Critical couplings of the tail (r − 2)²/r⁶ outside a hard core, from Birman–Schwinger traces

In the continuum in three dimensions, H = −∇² − g v(r) (ħ = 1, mass ½), with v(r) = (r − 2)²/r⁶ outside a hard core at r = 1, where the wavefunction vanishes. Bound states with ℓ = 0 appear at couplings g₁ < g₂ < …. Bound the first two from the sums Tₙ = Σⱼ gⱼ⁻ⁿ, then repeat for ℓ = 1 and for ℓ = 2.

Bounds are rounded outwards (lower ones down, upper ones up). Percentages come from the printed numbers.

At zero energy the decaying radial function is f/r, with f″ = −g v f and f(∞) = 1. It fits the core when the Jost function D(g) = f(1) vanishes. In f = Σ(−g)ⁿfₙ, with f₀ = 1, the step from v fₙ to fₙ₊₁ turns r^(−p) into r^(2−p)/((p − 2)(p − 1)). With D = Σ(−g)ⁿdₙ:

v f₀ = 1/r⁴ − 4/r⁵ + 4/r⁶
f₁ = 1/(6r²) − 1/(3r³) + 1/(5r⁴)
d₁ = 1/6 − 1/3 + 1/5 = 1/30 ≈ 0.03333333
v f₁ = 1/(6r⁶) − 1/r⁷ + 11/(5r⁸) − 32/(15r⁹) + 4/(5r¹⁰)
f₂ = 1/(120r⁴) − 1/(30r⁵) + 11/(210r⁶) − 4/(105r⁷) + 1/(90r⁸)
d₂ = 1/120 − 1/30 + 11/210 − 4/105 + 1/90 = 1/2520 ≈ 0.0003968254
v f₂ = 1/(120r⁸) − 1/(15r⁹) + 23/(105r¹⁰) − 8/(21r¹¹) + 47/(126r¹²) − 62/(315r¹³) + 2/(45r¹⁴)
f₃ = 1/(5040r⁶) − 1/(840r⁷) + 23/(7560r⁸) − 4/(945r⁹) + 47/(13860r¹⁰) − 31/(20790r¹¹) + 1/(3510r¹²)
d₃ = 1/5040 − 1/840 + 23/7560 − 4/945 + 47/13860 − 31/20790 + 1/3510 = 1/432432 ≈ 2.312502×10⁻⁶
v f₃ = 1/(5040r¹⁰) − 1/(504r¹¹) + 13/(1512r¹²) − 4/(189r¹³) + 193/(5940r¹⁴) − 19/(594r¹⁵) + 17/(858r¹⁶) − 64/(9009r¹⁷) + 2/(1755r¹⁸)
f₄ = 1/(362880r⁸) − 1/(45360r⁹) + 13/(166320r¹⁰) − 1/(6237r¹¹) + 193/(926640r¹²) − 19/(108108r¹³) + 17/(180180r¹⁴) − 4/(135135r¹⁵) + 1/(238680r¹⁶)
d₄ = 1/126023040 ≈ 7.935057×10⁻⁹
d₅ = 1/55870214400, d₆ = 1/35045861760000

Decimals are shown rounded, and later steps use unrounded values. D is the determinant Π(1 − g/gⱼ) of a positive kernel, so T₁ = d₁, T₂ = d₁T₁ − 2d₂, and so on by Newton's identities:

T₂ = 1/900 − 1/1260 = 1/3150 ≈ 0.0003174603
T₃ = 1/94500 − 1/75600 + 1/144144 = 29/6756750 ≈ 4.292004×10⁻⁶
T₄ = 29/202702500 − 1/7938000 + 1/12972960 − 1/31505760 = 251/4020266250 ≈ 6.243368×10⁻⁸
T₅ ≈ 9.370652×10⁻¹⁰, T₆ ≈ 1.429186×10⁻¹¹

Positivity means Tₙ^(−1/n) < g₁ < Tₙ₋₁/Tₙ. By Bonferroni's inequalities, the first zero of D cut off at order n is a lower bound for odd n and an upper one for even n. A validated node count gives 64.4038 < g₁ < 64.4039, and brackets give each printed bound's relative error, from the middle of that interval.

n | Tₙ^(−1/n) | Tₙ₋₁/Tₙ | zero at order n
1 | 30.0 (53%) | none | 30.0 (53%)
2 | 56.1 (13%) | 105.0 (63%) | none
3 | 61.5 (4.5%) | 74.0 (15%) | 53.3 (17%)
4 | 63.2 (1.9%) | 68.8 (6.8%) | none
5 | 63.92 (0.75%) | 66.7 (3.6%) | 63.94 (0.72%)
6 | 64.19 (0.33%) | 65.6 (1.9%) | 64.442 (0.059%)

Four traces also define a 2×2 Ritz problem, (T₁ − gT₂)(T₃ − gT₄) = (T₂ − gT₃)², or g² − (39039/76)g + 2297295/76 = 0. Its roots G₁ ≈ 67.7934 and G₂ ≈ 445.88 give g₁ ≤ 67.8, 1.3 times closer than T₃/T₄, and g₂ ≤ 446. Taking G₂⁻⁴ ≈ 2.53×10⁻¹¹ out of T₄ raises that trace's bound from 63.2623 to g₁ ≥ 63.2687, which removes 0.56% of its error. Taking G₁⁻² ≈ 0.00021758 out of T₂ gives g₂ ≥ 100, which is 19% below the node count's g₂ ≈ 123.73.

For ℓ = 1, the divisor is (p − 2)(p + 1):
v f₀ = 1/r⁴ − 4/r⁵ + 4/r⁶
f₁ = 1/(10r²) − 2/(9r³) + 1/(7r⁴)
d₁ = 1/10 − 2/9 + 1/7 = 13/630 ≈ 0.02063492
v f₁ = 1/(10r⁶) − 28/(45r⁷) + 451/(315r⁸) − 92/(63r⁹) + 4/(7r¹⁰)
f₂ = 1/(280r⁴) − 7/(450r⁵) + 451/(17010r⁶) − 46/(2205r⁷) + 1/(154r⁸)
d₂ = 1/280 − 7/450 + 451/17010 − 46/2205 + 1/154 = 4231/26195400 ≈ 0.0001615169
d₃ ≈ 6.803130×10⁻⁷, d₄ ≈ 1.800099×10⁻⁹
T₂ = 169/396900 − 4231/13097700 = 673/6548850 ≈ 0.0001027661
T₃ = 8749/4125775500 − 55003/16503102000 + 4816501/2359943586000 = 3911/4719887172 ≈ 8.286215×10⁻⁷
T₄ ≈ 1.7098539×10⁻⁸ − 1.6598468×10⁻⁸ + 1.4038205×10⁻⁸ − 7.200396×10⁻⁹ ≈ 7.337880×10⁻⁹
Then g² − 982.0722g + 96894.47 = 0, so 108.05 ≤ g₁ ≤ 111.3 and, from T₃, 213 ≤ g₂ ≤ 871.

For ℓ = 2, the divisor is (p − 2)(p + 3):
v f₀ = 1/r⁴ − 4/r⁵ + 4/r⁶
f₁ = 1/(14r²) − 1/(6r³) + 1/(9r⁴)
d₁ = 1/14 − 1/6 + 1/9 = 1/63 ≈ 0.01587302
v f₁ = 1/(14r⁶) − 19/(42r⁷) + 67/(63r⁸) − 10/(9r⁹) + 4/(9r¹⁰)
f₂ = 1/(504r⁴) − 19/(2100r⁵) + 67/(4158r⁶) − 5/(378r⁷) + 1/(234r⁸)
d₂ = 1/504 − 19/2100 + 67/4158 − 5/378 + 1/234 = 173/1801800 ≈ 0.00009601510
v f₂ = 1/(504r⁸) − 107/(6300r⁹) + 3131/(51975r¹⁰) − 1691/(14850r¹¹) + 6575/(54054r¹²) − 172/(2457r¹³) + 2/(117r¹⁴)
f₃ = 1/(33264r⁶) − 107/(529200r⁷) + 3131/(5405400r⁸) − 1691/(1871100r⁹) + 263/(324324r¹⁰) − 43/(108108r¹¹) + 1/(11934r¹²)
d₃ = 929/2894591700 ≈ 3.209434×10⁻⁷
d₄ ≈ 6.923974×10⁻¹⁰
T₂ = 1/3969 − 173/900900 = 3401/56756700 ≈ 0.00005992244
T₃ = 3401/3575672100 − 173/113513400 + 929/964863900 = 9481/24314570280 ≈ 3.899308×10⁻⁷
T₄ ≈ 6.189378×10⁻⁹ − 5.753459×10⁻⁹ + 5.094339×10⁻⁹ − 2.769590×10⁻⁹ ≈ 2.760668×10⁻⁹
Then g² − 1528.745g + 194221.9 = 0, so 137.96 ≤ g₁ ≤ 139.9 and, from T₃, 345 ≤ g₂ ≤ 1389.

In these two cases node counts give g₁ ≈ 108.58 and 138.18, and g₂ ≈ 298.95 and 541.03, so g₂/g₁ goes from 1.92 to 2.75 and 3.92. Bargmann's 1/T₁ now falls short of g₁ by 55% and 54%, and T₂^(−1/2) by 9.1% and 6.5%. These intervals don't order the second ℓ = 0 level and the first ℓ = 2 level, which the node count puts at g ≈ 123.73 and 138.18.